Entropy of a four-state model with exclusions up to second neighbours on the square lattice

Each site of the infinite square lattice is in one of the states a, b, c, d. Nearest neighbours may not form the pairs ad, bb, bc or cc, and diagonal neighbours may not form the pairs ab, cc or dd, in either order. All allowed configurations have weight 1. Bound κ = lim Z^(1/N), where Z sums these weights on a rectangle of N sites with free boundaries. The entropy per site is ln κ.

Bounds are rounded outwards (lower ones down, upper ones up), and the gaps between them come from the printed numbers.

Let λₙ and μₙ be the growth factors of Z per row on an open strip and on a cylinder, with rows of n sites. Building Z column by column instead uses a matrix S that is symmetric, because the weights are mirror symmetric. Rayleigh's principle for S, with half of a strip as trial vector, gives κ^(n−m) ≥ λₙ/λₘ for odd m < n, and tr Sⁿ gives κⁿ ≤ μₙ for even n (Calkin–Wilf).

Each growth factor is the top eigenvalue of a transfer matrix T. Rows equivalent under spatial symmetry form one class, as do those joined by a slash, which continue alike. Entry (i, j) sums the weights of all rows of class j that can follow one of class i. Rows that are forbidden, or that nothing can follow, are left out.

Strip of 1, on a, b/c, d: T = [1 2 0; 1 0 1; 0 2 1] has the characteristic factor x² − x − 4, so λ₁ = (1 + √17)/2 ≈ 2.5616.
Strip of 2, on aa, ab, ac, bd, cd: T = [1 0 2 0 0; 0 1 1 1 1; 1 1 0 1 0; 0 1 1 0 0; 0 1 0 0 0] has the characteristic factor x⁴ − 3x³ − 2x² + 7x − 1, so λ₂ ≈ 2.8976. Closing it changes nothing, so μ₂ = λ₂.
Strip of 3, on aaa, aab, aac, aba, abd/dbd, aca, acd, bab, bac, bdb, bdc/cdc, cac, dcd: T = [1 0 2 0 0 1 0 0 0 0 0 1 0; 0 0 0 0 0 1 1 0 0 0 0 0 0; 1 0 1 0 0 0 0 0 0 0 0 0 0; 0 0 0 0 0 0 0 1 2 1 3 1 0; 0 0 0 0 0 0 0 1 2 0 0 1 0; 1 2 0 0 0 0 0 1 0 1 0 0 0; 0 1 0 0 0 0 0 1 0 0 0 0 0; 0 0 0 1 3 1 2 0 0 0 0 0 1; 0 0 0 1 3 0 0 0 0 0 0 0 0; 0 0 0 1 0 1 0 0 0 0 0 0 0; 0 0 0 1 0 0 0 0 0 0 0 0 0; 1 0 0 1 3 0 0 0 0 0 0 0 0; 0 0 0 0 0 0 0 1 0 0 0 0 0] maps (10, 4, 3, 21, 16, 11, 6, 22, 16, 7, 5, 18, 5) to (45, 17, 13, 94, 72, 47, 26, 97, 69, 32, 21, 79, 22), so 21/5 ≤ λ₃ ≤ 32/7. Numerically, λ₃ ≈ 4.4157.
Cylinder of 3, on aaa, aac: T = [1 3; 1 0], so μ₃ = (1 + √13)/2 ≈ 2.3028.
Cylinder of 4, on aaaa, aaab, aaac, abab, abac, abdb/bdbd, abdc/bdcd/cdcd, acac, acdc: T = [1 0 4 0 0 0 0 2 0; 0 0 0 0 0 0 0 1 1; 1 0 1 0 0 0 0 0 0; 0 0 0 1 2 3 7 1 2; 0 0 0 1 0 3 0 0 0; 0 0 0 1 2 0 0 1 0; 0 0 0 1 0 0 0 0 0; 1 2 0 1 0 3 0 0 0; 0 1 0 1 0 0 0 0 0] maps (71, 32, 16, 234, 100, 103, 43, 125, 49) to (385, 174, 87, 1267, 543, 559, 234, 678, 266), so 1267/234 ≤ μ₄ ≤ 234/43. Numerically, μ₄ ≈ 5.4239.

Each eigenvalue lies between a Rayleigh quotient and the largest ratio (Tv)ᵢ/vᵢ of a positive vector (Collatz–Wielandt), and what follows uses those enclosures unrounded, or the exact values. The table takes the best m, and gives the least gap so far in ln κ over the entropy, Δ ≈ 0.409 per site. The time at n = 5 includes finding μ₅.
n | m | κ ≥ | κ ≤ | gap/Δ | time
2 | 1 | 1.1311 | 1.7023 | 99.9% | <0.01 s
3 | 1 | 1.3129 | – | 64% | <0.01 s
4 | 3 | 1.4337 | 1.5261 | 15% | <0.01 s
5 | 3 | 1.4852 | – | 6.6% | 0.01 s
6 | 3 | 1.4844 | 1.5096 | 4.0% | 0.04 s
7 | 5 | 1.5010 | – | 1.4% | 0.05 s
8 | 5 | 1.4998 | 1.5069 | 0.96% | 2 s
9 | 7 | 1.5042 | – | 0.44% | 2 s

Parity matters here: λ₃/λ₂ = 1.524 exceeds κ and μ₃^(1/3) = 1.321 is below κ.

Altogether 1.5042 ≤ κ ≤ 1.5069, so 0.4082 ≤ ln κ ≤ 0.4101. With activities exp(∓0.1) for state a, μ₈ gives κ ≤ 1.4496 and κ ≤ 1.5672. By convexity, with κ ≥ 1.5042, its share ρ of the sites obeys 0.369 ≤ ρ ≤ 0.411.